Twelve impenetrable particles of unequal masses

Point particles of masses 2, 2, 2, 4, 2, 6, 3, 6, 4, 3, 6 and 2 keep that order in a hard box of length 1. H = −Σ(1/mᵢ)∂ᵢ², and ψ vanishes at every contact, so this is a billiard in a 12-simplex. Bound its ground energy E, in units of π².

Bounds are rounded outwards (lower ones down, upper ones up). Percentages come from the printed bounds.

Equal masses m are free fermions with E = 650/m, and adding mass lowers E, so 325/3 ≤ E ≤ 325.

Let s₀, …, s₁₂ be the gaps. Their product φ is positive, and its local energy Hφ/φ, whose minimum is a lower bound (Barta), is 1/(s₀s₁) + 1/(s₁s₂) + 1/(s₂s₃) + 1/(2s₃s₄) + 1/(s₄s₅) + 1/(3s₅s₆) + 2/(3s₆s₇) + 1/(3s₇s₈) + 1/(2s₈s₉) + 2/(3s₉s₁₀) + 1/(3s₁₀s₁₁) + 1/(s₁₁s₁₂). Apply AM–GM with the weights (7, 5, 6, 3, 7, 3, 6, 3, 4, 6, 3, 8)/61. The resulting monomial is least at s = (7, 12, 11, 9, 10, 10, 9, 9, 7, 10, 9, 11, 8)/122, so π²E ≥ 8×61³/(7¹⁴·8⁸·9³⁶·10³⁵·11²²·12²¹·14¹⁴·16¹²·18²¹)^(1/61), or E ≥ 136.8.

Dropping the kinetic energy of every (k + 1)-th particle turns it into a wall that may stand anywhere. A block between walls costs e/length², and by Hölder the blocks together cost at least (Σ∛e)³. Unequal blocks are triangles and tetrahedra, certified by finite elements. Their e and all cube roots are rounded down.

k | frozen particles | blocks' masses and e | cost
1 | 1, 3, 5, 7, 9, 11 | (2) 1/2; (4) 1/4; (6) 1/6; (6) 1/6; (3) 1/3; (2) 1/2 | (0.793 + 0.629 + 0.550 + 0.550 + 0.693 + 0.793)³ ≥ 64.38
1 | 2, 4, 6, 8, 10, 12 | (2) 1/2; (2) 1/2; (2) 1/2; (3) 1/3; (4) 1/4; (6) 1/6 | (0.793 + 0.793 + 0.793 + 0.693 + 0.629 + 0.550)³ ≥ 76.81
2 | 1, 4, 7, 10 | (2, 2) 5/2; (2, 6) 1.555; (6, 4) 1.031; (6, 2) 1.555 | (1.357 + 1.158 + 1.010 + 1.158)³ ≥ 102.7
2 | 2, 5, 8, 11 | (2) 1/2; (2, 4) 1.821; (6, 3) 1.214; (4, 3) 1.450; (2) 1/2 | (0.793 + 1.221 + 1.066 + 1.131 + 0.793)³ ≥ 125.3
2 | 3, 6, 9, 12 | (2, 2) 5/2; (4, 2) 1.821; (3, 6) 1.214; (3, 6) 1.214 | (1.357 + 1.221 + 1.066 + 1.066)³ ≥ 104.4
3 | 1, 5, 9 | (2, 2, 4) 5.629; (6, 3, 6) 2.964; (3, 6, 2) 4.622 | (1.778 + 1.436 + 1.665)³ ≥ 116.1
3 | 2, 6, 10 | (2) 1/2; (2, 4, 2) 5.861; (3, 6, 4) 3.506; (6, 2) 1.555 | (0.793 + 1.802 + 1.519 + 1.158)³ ≥ 146.5
3 | 3, 7, 11 | (2, 2) 5/2; (4, 2, 6) 3.962; (6, 4, 3) 3.419; (2) 1/2 | (1.357 + 1.582 + 1.506 + 0.793)³ ≥ 143.7
3 | 4, 8, 12 | (2, 2, 2) 7; (2, 6, 3) 4.622; (4, 3, 6) 3.381 | (1.912 + 1.665 + 1.500)³ ≥ 130.8

Each particle moves in k of its k + 1 rows, so E ≥ 64.38 + 76.81 ≥ 141.1, E ≥ (102.7 + 125.3 + 104.4)/2 ≥ 166.2 and E ≥ (116.1 + 146.5 + 143.7 + 130.8)/3 ≥ 179.0. From above, try Πsᵃ, with a power a for each gap.

gap | adjacent Σ1/m | a | Σ(1/m)/(2a − 1) | mean s
s₀ | 1/2 | 5/4 | 1/3 | 3.5/50 = 0.070
s₁ | 1/2 + 1/2 = 1 | 7/4 | 2/5 | 4.5/50 = 0.090
s₂ | 1/2 + 1/2 = 1 | 7/4 | 2/5 | 4.5/50 = 0.090
s₃ | 1/2 + 1/4 = 3/4 | 3/2 | 3/8 | 4/50 = 0.080
s₄ | 1/4 + 1/2 = 3/4 | 3/2 | 3/8 | 4/50 = 0.080
s₅ | 1/2 + 1/6 = 2/3 | 3/2 | 1/3 | 4/50 = 0.080
s₆ | 1/6 + 1/3 = 1/2 | 5/4 | 1/3 | 3.5/50 = 0.070
s₇ | 1/3 + 1/6 = 1/2 | 5/4 | 1/3 | 3.5/50 = 0.070
s₈ | 1/6 + 1/4 = 5/12 | 5/4 | 5/18 | 3.5/50 = 0.070
s₉ | 1/4 + 1/3 = 7/12 | 3/2 | 7/24 | 4/50 = 0.080
s₁₀ | 1/3 + 1/6 = 1/2 | 5/4 | 1/3 | 3.5/50 = 0.070
s₁₁ | 1/6 + 1/2 = 2/3 | 3/2 | 1/3 | 4/50 = 0.080
s₁₂ | 1/2 | 5/4 | 1/3 | 3.5/50 = 0.070

With Σ(2a + 1) = 50 and the fourth column's sum, Dirichlet's integral gives π²E ≤ 49×48×(1603/360)/4. A polynomial factor improves on it:

degree | terms | E ≤ | excess over 179.0 | time
0 | 1 | 265.3 | 48% | 8 ms
1 | 13 | 264.6 | 48% | 9 ms
2 | 91 | 242.9 | 36% | 20 ms
3 | 455 | 238.2 | 33% | 0.4 s

So 179.0 ≤ E ≤ 238.2, where the lower bound is that of k = 3. The last trial state has the mean gaps (0.071, 0.091, 0.091, 0.082, 0.082, 0.079, 0.071, 0.071, 0.067, 0.076, 0.071, 0.078, 0.070).